Making a bootstrap see the offset charge of a Cooper-pair box with Josephson energy −0.5 cos φ − 3 cos 2φ + 0.25 cos 4φ

An island has H = 4(n − g)² + V in units of e²/2C, with V = −0.5 cos φ − 3 cos 2φ + 0.25 cos 4φ and offset charge g = 0.5. The phase has period 2π, and n = −i d/dφ counts Cooper pairs, with no cut-off. Bound the ground energy E₀.

Bounds, including those on the charging energy, ε and the shift, are rounded outwards (lower ones down, upper ones up). Gaps and percentages come from the printed numbers.

The charging energy is 4n² − 4n + 1. With u = exp(iφ), n − g has the same commutators as n, so squares alone can't prove more than the ground energy at g = 0. But charges are integers, which makes P = n(n − 1) nonnegative.

Subtracting
  1.5n(n − 1)
leaves the charging energy 2.5n² − 2.5n + 1, which is at least 0.375 for all real n. Its offset can only raise the energy, so E₀ ≥ 0.375 + min ε, where ε is the local energy of any exp F under 2.5n² + V. Take
  F = 0.2 cos φ + 0.25 cos 2φ − 0.01 cos 4φ
  ∂F = −0.2 sin φ − 0.5 sin 2φ + 0.04 sin 4φ
  ε = −0.3645 − 0.25 cos φ − 0.4 cos 2φ + 0.27 cos 3φ + 0.1625 cos 4φ − 0.02 cos 5φ − 0.05 cos 6φ + 0.002 cos 8φ
A sum of squares proves ε ≥ −0.88, so E₀ ≥ −0.505. On the charge states −1, 0, 1, 2,
  H = [9, −0.25, −1.5, 0; −0.25, 1, −0.25, −1.5; −1.5, −0.25, 1, −0.25; 0, −1.5, −0.25, 9],
and the vector (0.2, 1, 1, 0.2) gives E₀ ≤ 0.40.

Level L imposes ⟨O†O⟩ ≥ 0 on products of up to L of V's exponentials, or up to L − 1 and one charge, and ⟨O†PO⟩ ≥ 0 on products of up to L − 1. The duals are checked exactly. The gap is the distance to the best upper bound, relative to the shift E₀(g) − E₀(0) ≈ 0.630.

L | free moments | lower bound without P | with P | gap | seconds
1 | 12 | −0.52 | −0.39 | 1.1 | 0.02
2 | 35 | −0.33 | 0.18 | 0.20 | 0.07
3 | 59 | −0.328 | 0.245 | 0.092 | 0.3
4 | 83 | −0.3276 | 0.246 | 0.090 | 1
5 | 107 | −0.3276 | 0.2461 | 0.090 | 3
6 | 131 | −0.3276 | 0.2462 | 0.090 | 4
7 | 155 | −0.3276 | 0.2462 | 0.090 | 9
8 | 179 | −0.3276 | 0.2462 | 0.090 | 15

A trial state with |n| ≤ 30 gives E₀ ≤ 0.303. At g = 0, the last bound without P and a similar trial state put E₀(0) in [−0.3276, −0.3275], so the shift lies in [0.5737, 0.6306]. At level 2 the heaviest term with P is about 2.8 O†PO, with O ≈ 1 − 0.1u − 0.1u⁻¹ − 0.1u² − 0.1u⁻², rounded to tenths and without any smaller terms.

kept at level 5 (selected cases) | lower bound | part of the full gain
no P | −0.3276 | 0%
only ⟨P⟩ ≥ 0 | −0.1601 | 29.2%
⟨O†PO⟩ with up to one exponential | 0.1968 | 91.4%
⟨O†PO⟩ with up to two exponentials | 0.2459 | 99.97%
⟨O†PO⟩ with up to three exponentials | 0.2461 | 100%
everything | 0.2461 | 100%

The last optimum without P has ⟨n⟩ = g and ⟨n(n − 1)⟩ = −0.16, which no integer charge allows.

As the offset varies:

g | E₀, from level 5 and a trial state
0.1 | [−0.292595, −0.292594]
0.2 | [−0.189152, −0.189151]
0.3 | [−0.023947, −0.023946]
0.4 | [0.165, 0.179]